Consistent marginals for a spin-½ chain with XIZ, ZIX and XZX terms

Each site n ∈ ℤ has a spin ½, with Pauli matrices Xₙ, Yₙ, Zₙ, and

H = Σₙ [−XₙZₙ₊₂ − ZₙXₙ₊₂ + 0.5 XₙZₙ₊₁Xₙ₊₂].

Bound the ground-state energy per site, e, by requiring a cluster's density matrix to look translation invariant.

Gaps and percentages come from the printed, rounded numbers, unless stated otherwise.

On sites 1…5, sharing each term equally among its copies gives

K = −(1/3) (X₁Z₃ + X₂Z₄ + X₃Z₅ + Z₁X₃ + Z₂X₄ + Z₃X₅) + (1/6) (X₁Z₂X₃ + X₂Z₃X₄ + X₃Z₄X₅),

whose translates add up to H. The lowest of the 32 levels of K is −1.6576. So e ≥ −1.658 (bounds are verified and rounded outwards). Averaged over translations, the true state has the same reduced density matrix (marginal) on sites 1…4 and on 2…5, and minimizing ⟨K⟩ under that condition raises the bound to −1.459. To see what matters, each row below requires one more operator to have the same mean on all its copies in the cluster. Each was picked for its gain and simplicity, from up to 13 tried at that step. Any last rows that gained almost nothing are left out.

operator | copies' means in the previous optimal density matrix | e ≥ | part of the full gain so far | lost if only this row is dropped (from unrounded values)
XₙZₙ₊₂ | 0.68, 0.96, 0.69 | −1.573 | 43% | 42%
ZₙXₙ₊₂ | 0.65, 0.94, 0.68 | −1.522 | 68% | 42%
XₙZₙ₊₁Xₙ₊₂ | −0.25, −0.47, −0.25 | −1.495 | 82% | 15%
ZₙZₙ₊₂ | 0.00, 0.72, 0.00 | −1.480 | 89% | 7%

The multipliers of these conditions add terms that cancel between translates. Rounded, they give the certificate

K′ = −0.52 X₁Z₃ − 0.48 X₃Z₅ − 0.48 Z₁X₃ − 0.52 Z₃X₅ + 0.25 X₁Z₂X₃ + 0.25 X₃Z₄X₅ − 0.01 Z₁Z₃ + 0.02 Z₂Z₄ − 0.01 Z₃Z₅.

The lowest of the 32 levels of K′ is (1 − 3√626)/50 ≈ −1.4812. So e ≥ −1.482. The last row's −1.480 uses the multipliers before rounding, and the full −1.459 uses all the conditions, in separate certificates.

Matrix-product states of bond dimension χ give e ≤ −1.256 (χ = 2), −1.332 (χ = 4), −1.336 (χ = 8) and −1.337 (χ = 16 to 32). The best product state found has −1.180, so the correlation energy is about 0.157. The table's three lower bounds impose no condition, equal means for the terms of H, and equal marginals. The gap from the third to −1.337 is given relative to the correlation energy.

cluster | states | no condition | terms of H | marginals | gap | time
1, 2, 3 | 8 | −2.062 | −2.062 | −2.062 | 462% | 0.01 s
1…4 | 16 | −2.042 | −2.036 | −2.022 | 436% | 0.01 s
1…5 | 32 | −1.658 | −1.495 | −1.459 | 78% | 0.03 s
1…6 | 64 | −1.470 | −1.468 | −1.447 | 70% | 0.2 s
1…7 | 128 | −1.505 | −1.459 | −1.446 | 69% | 3 s

Hence −1.446 ≤ e ≤ −1.337. The lower bound comes from the marginals on sites 1…7, by a separate certificate that is not printed. On sites 1…7, operators outside H close 11% of the gap left at −1.459.

uncertified mean | optimum on 5 spins | on 7 | trial state
XₙZₙ₊₂ | 0.684 | 0.691 | 0.609
ZₙXₙ₊₂ | 0.684 | 0.691 | 0.609
XₙZₙ₊₁Xₙ₊₂ | −0.180 | −0.128 | −0.239
ZₙZₙ₊₂ | 0.015 | 0.032 | 0.175

The optimum has entropy 2.18 bits on sites 1…5 but 2.39 on 1…4, a drop that no translation-invariant state can have. On 1…7 the drop is 1.0 bits.

With coefficient g on O = XₙZₙ₊₁Xₙ₊₂, equal marginals within sites 1…6 and freshly optimized trial states with χ ≤ 16 give:

g | e ≥ | e ≤ | product state | gap | ⟨O⟩ at the optimum | in the trial state
0.25 | −1.422 | −1.289 | −1.089 | 67% | −0.062 | −0.136
0.5 | −1.447 | −1.337 | −1.180 | 70% | −0.136 | −0.240
0.75 | −1.495 | −1.408 | −1.272 | 64% | −0.246 | −0.325
1 | −1.570 | −1.498 | −1.364 | 54% | −0.356 | −0.399
1.5 | −1.821 | −1.767 | −1.551 | 25% | −0.661 | −0.730